The low levels of He₂H₇¹⁰⁺ as a piece of the square lattice

Nuclei 1–9, of charges 1, 1, 1, 1, 1, 1, 1, 2, 2, are fixed in the xy plane at (0,0), (0,2), (1,0), (1,1), (1,2), (2,0), (2,2), (3,0) and (3,2). An electron in ℝ³, at distances r₁, …, r₉ from them, has H = −½Δ − 1/r₁ − … − 1/r₇ − 2/r₈ − 2/r₉ in atomic units. Which levels lie below −4.205, and in what order?

Bounds are rounded outwards (lower ones down, upper ones up). Gaps come from the printed bounds.

The point group C₂v makes the sites within {1,2}, {3,5}, {6,7} and {8,9} equivalent. Its 4 symmetry sectors are named here by a function that belongs to each, about the centroid, (s) being the invariant one. The second level of (s) is called 2(s). One s orbital on each of the 9 sites spans 5×(s) and 4×(y), and the 27 p orbitals span 9×(s), 9×(y), 5×(z) and 4×(yz).

The table gives the distances Rᵢⱼ and, from their unrounded values, the potential of the other charges Zⱼ and ⟨H⟩ (rounded up) in each nucleus's own 1s orbital.
site | to 1,2 | to 3,5 | to 4 | to 6,7 | to 8,9 | Σ Zⱼ/Rᵢⱼ | 1s energy
1 | 2 | 1, 2.24 | 1.41 | 2, 2.83 | 3, 3.61 | 4.73 | −4.77
3 | 1, 2.24 | 2 | 1 | 1, 2.24 | 2, 2.83 | 6.10 | −5.66
4 | 1.41 (×2) | 1 (×2) | – | 1.41 (×2) | 2.24 (×2) | 6.62 | −6.10
6 | 2, 2.83 | 1, 2.24 | 1.41 | 2 | 1, 2.24 | 6.40 | −5.88
8 | 3, 3.61 | 2, 2.83 | 2.24 | 1, 2.24 | 2 | 4.36 | −6.30

By Birman–Schwinger, the levels below −(2.9)²/2 are as many as the eigenvalues above 2.9 of Σ ZᵢPᵢₙ/n, where Zᵢ is site i's charge and Pᵢₙ projects on its shell n of Sturmians (hydrogen orbitals with exponent 2.9) in the inner product of −½Δ + 4.205. Past shell N, replacing 1/n by 0 can only lower that count, and by 1/(N+1) only raise it. The larger count is finite once 11/(N+1) < 2.9, from N = 3 on. Interval arithmetic gives these numbers of levels in each sector, and of states in all:
N | (s) | (y) | (z) | others | states | time
2 | ≥0 | ≥0 | ≥0 | ≥0 | ≥0 | 20 ms
3 | 1–21 | 0–15 | 0–7 | 0–5 | 1–48 | 60 ms
4 | 2–7 | 1–5 | 0–2 | 0–1 | 3–15 | 90 ms
6 | 4–5 | 2–3 | 1 | 0 | 7–9 | 0.3 s
8 | 4 | 2–3 | 1 | 0 | 7–8 | 1.0 s
10 | 4 | 3 | 1 | 0 | 8 | 4.3 s
So exactly 8 states, not counting spin, lie below −4.205.

Moving the exponent from 2.9 until a count changes encloses each level E.
level | N=4 (0.3 s) | N=6 (0.5 s) | N=10 (11 s) | functions | last gap/(−E)
1(s) | [−7.88, −6.16] | [−7.28, −7.00] | [−7.198, −7.159] | 1005 | 0.5%
2(s) | [−7.12, −4.85] | [−6.61, −6.02] | [−6.458, −6.370] | 1005 | 1%
3(s) | [−5.94, −3.37] | [−5.27, −4.57] | [−5.102, −5.019] | 1005 | 2%
4(s) | [−5.31, −2.90] | [−4.78, −4.32] | [−4.706, −4.678] | 1005 | 0.6%
1(y) | [−7.70, −4.88] | [−6.76, −6.09] | [−6.55, −6.45] | 975 | 2%
2(y) | [−6.40, −3.63] | [−5.83, −5.01] | [−5.67, −5.55] | 975 | 2%
3(y) | [−5.51, −2.17] | [−4.65, −3.53] | [−4.42, −4.29] | 975 | 3%
1(z) | [−5.07, −3.96] | [−4.89, −4.76] | [−4.8727, −4.8674] | 755 | 0.1%
Of 19 pairs of levels in different sectors, these columns order 2, 13 and 18. N = 10 proves 1(s) < (1(y), 2(s), overlapping) < 2(y) < 3(s) < 1(z) < 4(s) < 3(y).

The counts are also what Lehmann's method needs. If (H−λ)(H+4.205) is negative on the span of m independent trial functions of a sector, the top m of its counted levels lie above λ. With Ritz's upper bounds, even-tempered s, p, d and f Gaussians of that symmetry give
1(s) in [−7.183038, −7.182961], 2(s) in [−6.42508, −6.42497], 3(s) in [−5.07245, −5.07229] and 4(s) in [−4.69848, −4.69814] (503 functions, 137 s);
1(y) in [−6.510716, −6.510691], 2(y) in [−5.623356, −5.623327] and 3(y) in [−4.37280, −4.37256] (460 functions, 101 s).
Taking the better of each pair of bounds, 1(s) < 1(y) < 2(s) < 2(y) < 3(s) < 1(z) < 4(s) < 3(y).

The first excitation, to 1(y), costs between 0.672 and 0.673.

With all lengths times 0.5, N = 10 gives 1(s) in [−12.521, −12.505], 1(y) in [−9.856, −9.822], 2(s) in [−9.899, −9.865], 2(y) in [−7.365, −7.308], 3(s) in [−6.835, −6.811], 1(z) in [−7.5072, −7.5042], 4(s) in [−6.157, −6.146] and 3(y) in [−4.959, −4.939]. So on the way 1(y) crosses 2(s), 2(y) crosses 1(z) and 3(s) crosses 1(z).